Testing the largest local energy for a cubic-plus-quartic potential in three dimensions

(a) A particle in three dimensions has H = −∇² + V with V = r⁴/2 + 4r³ (ħ²/2m = 1). E₀ is its lowest energy. The ground state has no node, so work among radial states. Here ∇²ψ = ψ″ + 2ψ′/r, with weight r². Let φ > 0 have −φ′/φ = W, where W = 3r/2 − 3r². Prove or refute the claim E₀ ≤ sup Hφ/φ.
(b) A particle in three dimensions has H = −∇² + V with V = r⁴/2 + 4r³ (ħ²/2m = 1). E₀ is its lowest energy with angular momentum ℓ = 1. Writing ψ = rYf(r), with Y a spherical harmonic, makes f a radial function in 5 dimensions, with ∇²f = f″ + 4f′/r and weight r⁴. Let φ > 0 stand for f and have −φ′/φ = W, where W = 3r/2 − 3r². Prove or refute the claim E₀ ≤ sup Hφ/φ.
(c) A particle in three dimensions has H = −∇² + V with V = r⁴/2 + 4r³ (ħ²/2m = 1). E₀ is its lowest energy with angular momentum ℓ = 3. Writing ψ = r³Yf(r), with Y a spherical harmonic, makes f a radial function in 9 dimensions, with ∇²f = f″ + 8f′/r and weight r⁸. Let φ > 0 stand for f and have −φ′/φ = W, where W = r − 3r²/2. Prove or refute the claim E₀ ≤ sup Hφ/φ.

Bounds are rounded outwards (lower ones down, upper ones up). Gaps and percentages come from the rounded numbers as printed.

(a) The local energy is U = Hφ/φ = V + div W − W², where div W = W′ + 2W/r. Here
  div W = 9/2 − 12r and W² = 9r⁴ − 9r³ + 9r²/4
  U = −17r⁴/2 + 13r³ − 9r²/4 − 12r + 9/2
  9/2 − U = 17r⁴/2 − 13r³ + 9r²/4 + 12r = (17/2)r²(r − 3/2)² + (25/2)r(r − 27/40)² + 807r/128 ≥ 0
so sup U ≤ 9/2 = 4.5. That would bound E₀ if φ were a trial state, but it is not normalizable.

The other half of Barta's inequality, E₀ ≥ inf U, holds for any other W too, and needs no decay. With W = ar, U = r⁴/2 + 4r³ − a²r² + 3a, and inf U is largest near a = 2.33. For W = 5r/2,
  div W = 15/2 and W² = 25r²/4
  U = r⁴/2 + 4r³ − 25r²/4 + 15/2
  U − 11/2 = r⁴/2 + 4r³ − 25r²/4 + 2 = (r − 1)²(r²/2 + 5r + 1) + (9/4)(r − 2/3)² ≥ 0
so E₀ ≥ 11/2 = 5.5. That exceeds 9/2, so the claim is false.

Upper bound. The state ψ = e^(−a²r²/2) has ⟨rⁿ⁺²⟩/⟨rⁿ⟩ = (n + 3)/(2a²) and ⟨r⟩ = 2/(√π·a), and kinetic energy 3a²/2. So ⟨H⟩ = 3a²/2 + 15/(8a⁴) + 16/(√π·a³), which has a minimum near a = 1.60, and a = 3/2 gives E₀ ≤ 27/8 + 10/27 + 128/(27√π) < 6.43.

So 5.50 ≤ E₀ ≤ 6.43, a gap of 15% of the zero-point energy. Numerically (uncertified) E₀ ≈ 6.303. On the same scale the lower bound misses it by 13%, and the upper by 2.0%.

(b) The local energy is U = Hφ/φ = V + div W − W², where div W = W′ + 4W/r. Here
  div W = 15/2 − 18r and W² = 9r⁴ − 9r³ + 9r²/4
  U = −17r⁴/2 + 13r³ − 9r²/4 − 18r + 15/2
  15/2 − U = 17r⁴/2 − 13r³ + 9r²/4 + 18r = r(r − 3/2)²(17r/2 + 8) + 9r³/2 + 57r²/8 ≥ 0
so sup U ≤ 15/2 = 7.5. That would bound E₀ if φ were a trial state, but it is not normalizable.

With W = ar, U = r⁴/2 + 4r³ − a²r² + 5a, and inf U is largest near a = 2.61. For W = 5r/2,
  div W = 25/2 and W² = 25r²/4
  U = r⁴/2 + 4r³ − 25r²/4 + 25/2
  U − 21/2 = r⁴/2 + 4r³ − 25r²/4 + 2 = (r − 1)²(r²/2 + 5r + 1) + (9/4)(r − 2/3)² ≥ 0
so E₀ ≥ 21/2 = 10.5. That exceeds 15/2, so the claim is false.

Upper bound. The state f = e^(−a²r²/2) has ⟨rⁿ⁺²⟩/⟨rⁿ⟩ = (n + 5)/(2a²) and ⟨r⟩ = 8/(3√π·a), and kinetic energy 5a²/2. So ⟨H⟩ = 5a²/2 + 35/(8a⁴) + 32/(√π·a³), which has a minimum near a = 1.67, and a = 5/3 gives E₀ ≤ 125/18 + 567/1000 + 864/(125√π) < 11.412.

So 10.500 ≤ E₀ ≤ 11.412, a gap of 8.0% of the height above the bottom of the well. Numerically (uncertified) E₀ ≈ 11.3750. On the same scale the lower bound misses it by 7.7%, and the upper by 0.33%.

(c) The local energy is U = Hφ/φ = V + div W − W², where div W = W′ + 8W/r. Here
  div W = 9 − 15r and W² = 9r⁴/4 − 3r³ + r²
  U = −7r⁴/4 + 7r³ − r² − 15r + 9
  9 − U = 7r⁴/4 − 7r³ + r² + 15r = (7/4)r²(r − 5/2)² + (7/4)r(r − 159/56)² + 1599r/1792 ≥ 0
so sup U ≤ 9. That would bound E₀ if φ were a trial state, but it is not normalizable.

With W = ar, U = r⁴/2 + 4r³ − a²r² + 9a, and inf U is largest near a = 2.98. For W = 3r,
  div W = 27 and W² = 9r²
  U = r⁴/2 + 4r³ − 9r² + 27
  U − 175/8 = r⁴/2 + 4r³ − 9r² + 41/8 = (r − 5/4)²(r²/2 + 656r/125 + 82/25) + r³/500 + 47r²/800 ≥ 0
so E₀ ≥ 175/8 > 21.87. That exceeds 9, so the claim is false.

Upper bound. The state f = e^(−a²r²/2) has ⟨rⁿ⁺²⟩/⟨rⁿ⟩ = (n + 9)/(2a²) and ⟨r⟩ = 128/(35√π·a), and kinetic energy 9a²/2. So ⟨H⟩ = 9a²/2 + 99/(8a⁴) + 512/(7√π·a³), which has a minimum near a = 1.76, and a = 5/3 gives E₀ ≤ 25/2 + 8019/5000 + 13824/(875√π) < 23.02.

So 21.87 ≤ E₀ ≤ 23.02, a gap of 5.1% of the height above the bottom of the well. Numerically (uncertified) E₀ ≈ 22.750. On the same scale the lower bound misses it by 3.9%, and the upper by 1.2%.